The mixture A₆B₂ in a one-dimensional trap, with contact forces

Six bosons A of mass 1 and two bosons B of mass 6 move in ℝ, each with p²/2m + ½mx² (ħ = ω = 1). A pair at distance r has V = −0.25δ(r) for AA, V = −0.75δ(r) for AB and V = −0.5δ(r) for BB. E is the ground-state energy.

Bounds, including those on the pairs' levels, are rounded outwards (lower ones down, upper ones up). The gap and its percentage come from the printed numbers.

The total mass is 6 + 12 = 18. Post's identity makes H − 1/2 a sum of pair terms ½wp² + ½kr² + V, with k = mm′/18 and w = (m + m′)²/(18mm′). For gδ(r) the lowest level is η√(wk), where 2Γ(¾ − η/2)/Γ(¼ − η/2) = −γ and γ = g/(w³k)^¼.
pair | number | k | w | √(wk) | γ | η | level ≥
AA | 15 | 1/18 | 2/9 | 0.1111 | −1.591 | −1.1814 | −0.1313
AB | 12 | 1/3 | 49/108 | 0.38889 | −1.78551 | −1.52408 | −0.5927
BB | 1 | 2 | 2/9 | 0.6667 | −1.299 | −0.7301 | −0.4868
So E ≥ 0.5 − 15 × 0.1313 − 12 × 0.5927 − 0.4868 = −9.0687.

The internal kinetic energy of A₆ and B₂ can be reshared, since any normalized mix of pᵢ − P/N, pⱼ − P′/N′ and two species' relative momentum is conjugate to r, with P and P′ their total momenta. A share s from N bosons of total mass M gives like pairs w = 4s/M, and n unlike pairs √w = Σ√(s(N − 1)²/Mn) + √((M + M′)²/18MM′n). A gives 0.31 (was 1/3) to AA and 0.69 (was 2/3) to AB; B gives 0.45 (was 1/3) to AB and 0.55 (was 2/3) to BB (20 ms to optimize).
pair | w, rounded down | √(wk) | γ | η | level ≥
AA | 0.31 × 2/3 ≥ 0.20666 | 0.10715 | −1.68003 | −1.33397 | −0.1430
AB | [√(0.69 × 25/72) + √(0.45 × 1/144) + √(1/48)]² ≥ 0.47570 | 0.3982 | −1.7232 | −1.4106 | −0.5618
BB | 0.55 × 1/3 ≥ 0.18333 | 0.6055 | −1.5007 | −1.0338 | −0.6260
Now E ≥ 0.5 − 15 × 0.1430 − 12 × 0.5618 − 0.6260 = −9.0126.

From above take exp(−½Σar²), with a = 0.23 for AA, 1.4 for AB and 6.8 for BB. A pair has ⟨r²⟩ = (1/2)R and ⟨δ⟩ = 1/√(πR), where R is its resistance in a network of conductances a. Modes within A have stiffness 6 × 0.23 + 2 × 1.4 = 4.18 and within B have stiffness 6 × 1.4 + 2 × 6.8 = 22. Energies are rounded up.
pair | R | (1/4)a(1/m + 1/m′) | (1/4)kR | ⟨V⟩ | all such pairs
AA | 2/4.18 ≈ 0.4785 | 0.1150 | 0.0067 | −0.2039 | −1.2330
AB | (5/6)/4.18 + (1/2)/22 + 1/16.80 ≈ 0.2816 | 0.4084 | 0.0235 | −0.7973 | −4.3848
BB | 2/22 ≈ 0.090909 | 0.5667 | 0.0455 | −0.9356 | −0.3234
With the centre of mass, E ≤ −5.4412.

So −9.0126 ≤ E ≤ −5.4412. The gap 3.5714 is 26% of the trial state's Σ|⟨V⟩| = 13.6, and resharing gained little. Gaussians of the unrounded widths overshoot the reshared levels by totals of 0.8067 for AA, 2.5236 for AB and 0.2401 for BB, leaving 0.0010 for the trial state's extra kinetic energy and rounding.

Changing only AB gives:
V for AB | A's share to AB | Post | reshared | upper
0.75δ(r) | 0.37 | 2.955 | 3.665 | 6.202
−0.375δ(r) | 0.54 | −2.986 | −2.742 | −1.293
−1.5δ(r) | 0.82 | −31.622 | −28.588 | −17.982